O(4) quantum rotors on the strained honeycomb lattice

Each site of the infinite strained honeycomb lattice (zigzag chains, joined by vertical bonds) has a unit vector n with 4 components, whose squared angular momentum L² has levels l(l + 2). A site has 2 zigzag bonds and 1 vertical bond.
H = ½ Σ L_i² − 6 Σ_zigzag n_i·n_j − 3 Σ_vertical n_i·n_j.
Bound the ground-state energy per site, e.

Bounds are rounded outwards (lower ones down, upper ones up). Gaps come from the printed bounds.

Write the coupling as −(15/2)n·γn, where the matrix γ has 0.4 on zigzag bonds and 0.2 on vertical bonds. Then −1 ≤ γ ≤ 1, and dropping L² gives e ≥ −15/2. Next give each bond the share |γ_ij| of its ends' kinetic energy. Its ground state is rotation invariant, and there it is |γ_ij| times the pendulum L² − 15 cos θ, with cos θ = n_i·n_j, which is tridiagonal on the zonal harmonics C_l, since cos θ C_l = ((l + 2)C_(l+1) + l C_(l−1))/(2l + 2). Its off-diagonal entries are negative, so putting any positive numbers in place of the C_l bounds it by the least ratio of a row's value to its C_l. Successive ratios C_l/C_(l−1) = 0.541, 0.372, 0.265, 0.197, 0.182, 1, 1, … give at least −8.118. The shares add up to ½ per site, so e ≥ −4.059.

Completing a square gives L_i² ≥ div F_i − F_i² for any tangent field F_i. For a matrix B = b(γ), let F_i be the part of (Bn)_i tangent to the sphere, and s = n_i·(Bn)_i. Then L_i² ≥ 3(B_ii − s) + s² − (Bn)_i², and s² − 3s ≥ −9/4. What is left of H is a quadratic form in unit vectors, which its extreme eigenvalue bounds, so
e ≥ (3/2) tr b − 9/8 − ½ max(b² + 15γ),
with the trace taken per site and the maximum over −1 ≤ γ ≤ 1. Closed walks, with steps u = 0.4 and v = 0.2, give tr γ² = 2u² + v² = 0.36, tr γ⁴ = 6u⁴ + 8u²v² + v⁴ = 0.2064 and tr γ⁶ = 20u⁶ + 54u⁴v² + 18u²v⁴ + v⁶ = 0.141888, while tr γ = tr γ³ = tr γ⁵ = 0.
b = 3.2 − 2.34γ has tr b = 3.2 and b² + 15γ = 10.24 + 0.024γ + 5.4756γ² ≤ 15.74, so e ≥ −4.195.
b = 3.83 − 2.34γ − 0.97γ² has tr b = 3.4808 and b² + 15γ = 14.6689 − 2.9244γ − 1.9546γ² + 4.5396γ³ + 0.9409γ⁴ ≤ 15.273, so e ≥ −3.541.
b = 3.89 − 1.93γ − 0.96γ² − 0.63γ³ has tr b = 3.5444 and b² + 15γ = 15.1321 − 0.0154γ − 3.7439γ² − 1.1958γ³ + 3.3534γ⁴ + 1.2096γ⁵ + 0.3969γ⁶ ≤ 15.141, so e ≥ −3.379.
The spherical model's b = √(15 − 15γ) has tr b ≥ 3.6386 by Gauss quadrature, so e ≥ −3.168, which is the spin-wave energy less 9/8.

From above, independent rotors with |ψ|² = exp(κ cos θ) have ⟨cos θ⟩ = m(κ) = I₂(κ)/I₁(κ) and energy (3/8)κm − (15/2)m². At κ = 6.6, m = 0.7830 and e ≤ −2.660. The bound from a Jastrow state, |ψ|² = exp(−0.35 × potential energy), is only −1.456. If |ψ|² is the distribution of the directions of correlated Gaussian vectors, the bound is only −2.310.

The table collects the lower bounds, by the degree of b. Gaps to −2.660 are relative to the best trial state's |e|, 2.660.
method | e ≥ | gap | seconds
single bonds | −4.059 | 53% | –
degree 1 | −4.195 | 58% | 0.006
degree 2 | −3.541 | 33% | 0.02
degree 3 | −3.379 | 27% | 0.01
degree 5 | −3.233 | 22% | 0.02
degree 8 | −3.190 | 20% | 0.09
square root | −3.168 | 19% | 0.1
So −3.168 ≤ e ≤ −2.660. Second-order perturbation theory gives −(36 + 1/2 × 9)/12 ≈ −3.375, below the proved floor. Spin waves give −15/2 + 3/2 × 3.639 ≈ −2.04, above a trial state.

With the coupling scaled, and the better lower bound's gap relative to the size of the upper bound:
factor | e ≥ (bonds) | e ≥ (square root) | e ≤ | state | gap
1/8 | −0.1388 | −0.0694 | −0.0497 | Jastrow | 40%
1/4 | −0.492 | −0.270 | −0.175 | Jastrow | 54%
1/2 | −1.52 | −1.02 | −0.63 | Gaussian | 62%
2 | −9.86 | −8.41 | −7.74 | product | 8.7%
4 | −22.47 | −20.21 | −19.32 | product | 4.6%
16 | −104.28 | −99.30 | −97.70 | product | 1.6%